Delsarte–Yudin and Cohn–Woo three-point bounds for 23 particles on the sphere S¹³ with the Yukawa repulsion exp(−2r)/r

N = 23 classical particles lie on the unit sphere in ℝ¹⁴, and r is the chord between two. The energy E sums exp(−2r)/r over all 253 pairs, and E₀ is its minimum.

Bounds are rounded outwards (lower ones down, upper ones up). The percentages that pairs and triples leave or close come from the printed bounds.

Write exp(−2r)/r as f(t), with t = x·y = 1 − r²/2. The zonal polynomials of S¹³ are P₁ = t, P₂ = (14t² − 1)/13, P₃ = (16t³ − 3t)/13, P₄ = (96t⁴ − 32t² + 1)/65, … By the addition theorem, each structure factor S_k = 1 + (2/23) Σ_pairs P_k(t) is a sum of squares. For h = Σ c_k P_k,
E = 264.5 c₀ − 11.5 h(1) + Σ_pairs (f − h) + 11.5 Σ_(k≥1) c_k S_k,
so E₀ ≥ 264.5 c₀ − 11.5 h(1) if h ≤ f and c₁, c₂, … ≥ 0.

Where should h touch f? The uniform moments are ⟨t^j⟩ = 0, 1/14, 0, … If S₁ to S_m vanished, a particle's 22 partners would have Σ t^j = 23⟨t^j⟩ − 1 = −1, 9/14, −1, … up to j = m. Rule m, the Gauss or Radau quadrature for these sums, puts w partners at each root t of a polynomial. As f's derivatives are nonnegative, its Hermite interpolant there is an h ≤ f. Each has c_k ≥ 0, and proves E₀ ≥ 11.5 Σ w f. The last column is the rule's own 1 + Σ w P_(m+1)(t), which no real configuration can make negative. All entries are calculated from the unrounded t and w.
m | polynomial | t (w) | f(t) | lower bound | S_(m+1)
1 | 22t + 1 | −1/22 (22) | 0.03836 | 9.704 | −0.64
2 | (t + 1)(294t + 5) | −1 (0.64), −0.017 (21.36) | 0.009158, 0.04046 | 10.0077 | 0.45
At m = 3, 112t² + 182t + 5 has a root outside (−1, 1). Rule 2 has S₄ = 2.0, S₅ = 0.34, S₆ = 1.5, S₇ = 0.37, S₈ = 1.7, and nothing negative up to k = 14, so by duality those degrees add nothing.

For an explicit h of degree 2, round the nodes to −1, 0, 0 (doubled where h is tangent). Calculated unrounded and shown to 7 decimals, f's divided differences are
order 0: 0.0091578, 0.0417941, 0.0417941
order 1: 0.0326363, 0.0800028
order 2: 0.0473665
h = 0.0091578 + 0.0326363(t + 1) + 0.0473665(t + 1)t
= 0.0417941 + 0.0800028t + 0.0473665t²
= 0.0451774 + 0.0800028 P₁ + 0.0439832 P₂.
Here f − h = (t + 1)t² f⁽³⁾(ξ)/6 ≥ 0, h(1) = 0.1691634 and E₀ ≥ 10.004.

Could real particles follow rule 2? Call its shells A, B. The polynomials ℓ_a = Σ ℓ_ak P_k that are 1 on shell a and 0 on the others are −0.0173 − 1.0173 P₁, 1.0173 + 1.0173 P₁. Sums of their products would be uniform averages, so a pair in shell c, at t, would carry 23 Σ ℓ_ak ℓ_bk P_k(t)/n_k − ℓ_a(1)δ_bc − ℓ_b(1)δ_ac triangles with the other sides a and b, where n_k = 1, 14 counts harmonics. The table uses the unrounded t and ℓ.
ab on c | Gram determinant | count
AA on A | −4 | 0.376
AB on A | −1.034 | −0.739
BB on A | −0.001 | 22.103
AA on B | −1.034 | −0.022
AB on B | −0.001 | 0.659
BB on B | 0.999 | 19.705
The count is negative for AB on A and AA on B. The count is positive, although a negative determinant forbids the triangle, for AA on A, BB on A and AB on B.

For three distinct particles x, y, z let u = x·y, v = x·z, p = y·z − uv and q = (1 − u²)(1 − v²). The zonal polynomials of the azimuths about x become Q₀ = 1, Q₁ = p, Q₂ = (13p² − q)/12, Q₃ = (5p³ − pq)/4, Q₄ = (85p⁴ − 30p²q + q²)/56, Q₅ = (323p⁵ − 170p³q + 15pq²)/168, … Averaged over triples, M_k[i, j] = 21⟨u^i v^j Q_k⟩ + ⟨u^(i+j) (1 − u²)^k⟩ is positive semidefinite, by the same addition theorem, and the Gram determinant requires q ≥ p². A semidefinite program adds this up to total degree D, and interval arithmetic verifies its bound.
D | moments | nearest shells t (w) with w > 0.06, uncertified | lower bound | seconds
4 | 10 | −1 (0.6), −0.09 (2), −0.01 (19.3) | 10.0188 | 0.07
6 | 22 | −0.95 (0.7), −0.05 (6.9), −4×10⁻⁵ (14.3) | 10.0336 | 0.2
8 | 40 | −1 (0.1), −0.94 (0.5), −0.37 (0.4), −0.01 (20.9) | 10.0515 | 0.3
10 | 66 | −1 (0.6), −0.19 (2.1), 0 (19.3) | 10.0543 | 2.1
12 | 101 | −1 (0.6), −0.19 (2.1), 0 (19.3) | no gain | 1.4
14 | 146 | −1 (0.6), −0.19 (2.1), 0 (19.3) | no gain | 4.1

The best of 1000 numerical descents has, numerically, 2 kinds of site (16 + 7). Its pairs lie at t = −1 (×8), −1/6 (×21), 0 (×224), where f = 0.009158, 0.03085, 0.04179. Its verified energy gives 10.0543 ≤ E₀ ≤ 10.0830. Random positions average 12.968, so the correlation energy (the amount that the upper bound saves) is 2.885. Pairs alone leave 2.6% of the correlation energy. Triples close 14.7% of that at D = 4, 34.4% at D = 6, 58.2% at D = 8, 61.9% at D = 10, 61.9% at D = 12 and 61.9% at D = 14, leaving 0.99%.

At D = 8 the gain over pairs (uncertified) falls to 15% without M₁ and 14% without M₂. It stays above 95% without any one of q ≥ p², M₀, M₃ and M₄. At D = 10, S₁ to S₄ are 0, 0.036, 0.48, 1.9 in the relaxed optimum (where 0 means under 10⁻⁴) and 0, 0.11, 0.36, 2.0 in the trial. On the trial, the certificate's slack comes from M₂ (over 99%) and smaller terms (under 1%). No pair's slack can exceed the gap, so interval bounds on it show that a ground state has every r ≥ 0.63.